Energy bounds for the spin-½ Heisenberg chain with period-doubling bonds

An infinite chain has spins Sₙ of length ½ (ħ = 1). A bond of type A adds 0.25 Sₙ·Sₙ₊₁ to H, and one of type B adds Sₙ·Sₙ₊₁. The letters are those of the infinite word that A → AB, B → AA generates. Bound the ground-state energy per site, e.

Bounds are rounded outwards (lower ones down, upper ones up). Gaps come from the printed bounds.

The word begins ABAAABABABAAABAAABAAABAB. The letter counts transform by [[1, 2], [1, 0]], with leading eigenvalue 2, so A and B have frequencies 2/3 and 1/3. Counting longer words in the substituted ones gives theirs likewise. Share each term equally among the windows of three spins that hold it. H is the sum of the windows' operators, so e is at least the mean of their lowest levels.

bonds | frequency | operator | lowest level
AA | 1/3 | 0.125 S₁·S₂ + 0.125 S₂·S₃ | −0.125
AB | 1/3 | 0.125 S₁·S₂ + 0.5 S₂·S₃ | −(5 + 2√13)/32 ≈ −0.3816
BA | 1/3 | 0.5 S₁·S₂ + 0.125 S₂·S₃ | −(5 + 2√13)/32 ≈ −0.3816

So e ≥ −0.2961.

On four spins equal shares give −0.3013. Shares may depend on the word, if they still add up along the chain. These optimized and rounded ones do better:

bonds | frequency | operator | lowest level
AAA | 1/6 | 0.05 S₁·S₂ + 0.15 S₂·S₃ + 0.05 S₃·S₄ | −(5 + 2√7)/80 ≈ −0.12864
AAB | 1/6 | 0.05 S₁·S₂ + 0.2 S₂·S₃ + 0.5 S₃·S₄ | −(15 + 2√93)/80 ≈ −0.42859
ABA | 1/3 | 0 | 0
BAA | 1/6 | 0.5 S₁·S₂ + 0.2 S₂·S₃ + 0.05 S₃·S₄ | −(15 + 2√93)/80 ≈ −0.42859
BAB | 1/6 | 0.5 S₁·S₂ + 0.25 S₂·S₃ + 0.5 S₃·S₄ | −(5 + 2√13)/16 ≈ −0.76319

So e ≥ −0.2916.

On five spins equal shares give −0.2911. These optimized and rounded ones do better:

bonds | frequency | operator | lowest level
AAAB | 1/6 | 0.02 S₁·S₂ + 0.06 S₂·S₃ + 0.02 S₃·S₄ + 0.02 S₄·S₅ | −0.0627
AABA | 1/6 | 0.06 S₁·S₂ + 0.14 S₂·S₃ + 0.48 S₃·S₄ + 0.07 S₄·S₅ | −0.4153
ABAA | 1/6 | 0.08 S₁·S₂ + 0.48 S₂·S₃ + 0.14 S₃·S₄ + 0.05 S₄·S₅ | −0.4090
ABAB | 1/6 | 0.08 S₁·S₂ + 0.48 S₂·S₃ + 0.06 S₃·S₄ + 0.02 S₄·S₅ | −0.3795
BAAA | 1/6 | 0.02 S₁·S₂ + 0.02 S₂·S₃ + 0.08 S₃·S₄ + 0.01 S₄·S₅ | −0.0761
BABA | 1/6 | 0.02 S₁·S₂ + 0.04 S₂·S₃ + 0.48 S₃·S₄ + 0.07 S₄·S₅ | −0.3778

So e ≥ −0.2868.

From above, cut the chain into blocks in symmetrized ground states, so that cut bonds average to zero. For example, open blocks have ground energies −0.188 for A, −0.750 for B, −0.404 for AAA, −0.948 for AAB, −0.808 for ABA and −1.506 for BAB. Optimized cuts give e ≤ −0.2811 for blocks of up to 2 spins, −0.2834 for 4, −0.2841 for 6, −0.2847 for 8, −0.2848 for 10, −0.28494 for 12 and −0.28508 for 14. With up to six, the main blocks are BAAAB (40% of the spins), AABAB (17%) and BABAA (17%). After 10 substitutions A and B become blocks of 1024 and 1024 spins that tile the chain with the frequencies of A and B. On them, matrix-product states of bond dimension 16 have energies of at most −292.28 and −292.28, so the mean energy over the mean length gives e ≤ −0.28542.

In the optimized lower bounds below, each window may pass to the next any operator on their common spins, which can beat the shares printed above. A gap is the distance to −0.28542, as a fraction of |e| ≈ 0.28542.

spins | words | equal shares | gap | optimized | gap | time
3 | 3 | −0.2961 | 3.7% | −0.2961 | 3.7% | 0.09 s
4 | 5 | −0.3013 | 5.6% | −0.2910 | 2.0% | 0.2 s
5 | 6 | −0.2911 | 2.0% | −0.2866 | 0.41% | 0.3 s
6 | 8 | −0.2916 | 2.2% | −0.28633 | 0.32% | 0.7 s
7 | 10 | −0.2894 | 1.4% | −0.28589 | 0.16% | 1 s
8 | 11 | −0.2892 | 1.3% | −0.28588 | 0.16% | 4 s

Hence −0.28588 ≤ e ≤ −0.28542. The lower bound comes from the optimized windows of eight spins in this table, by a separate certificate that is not printed.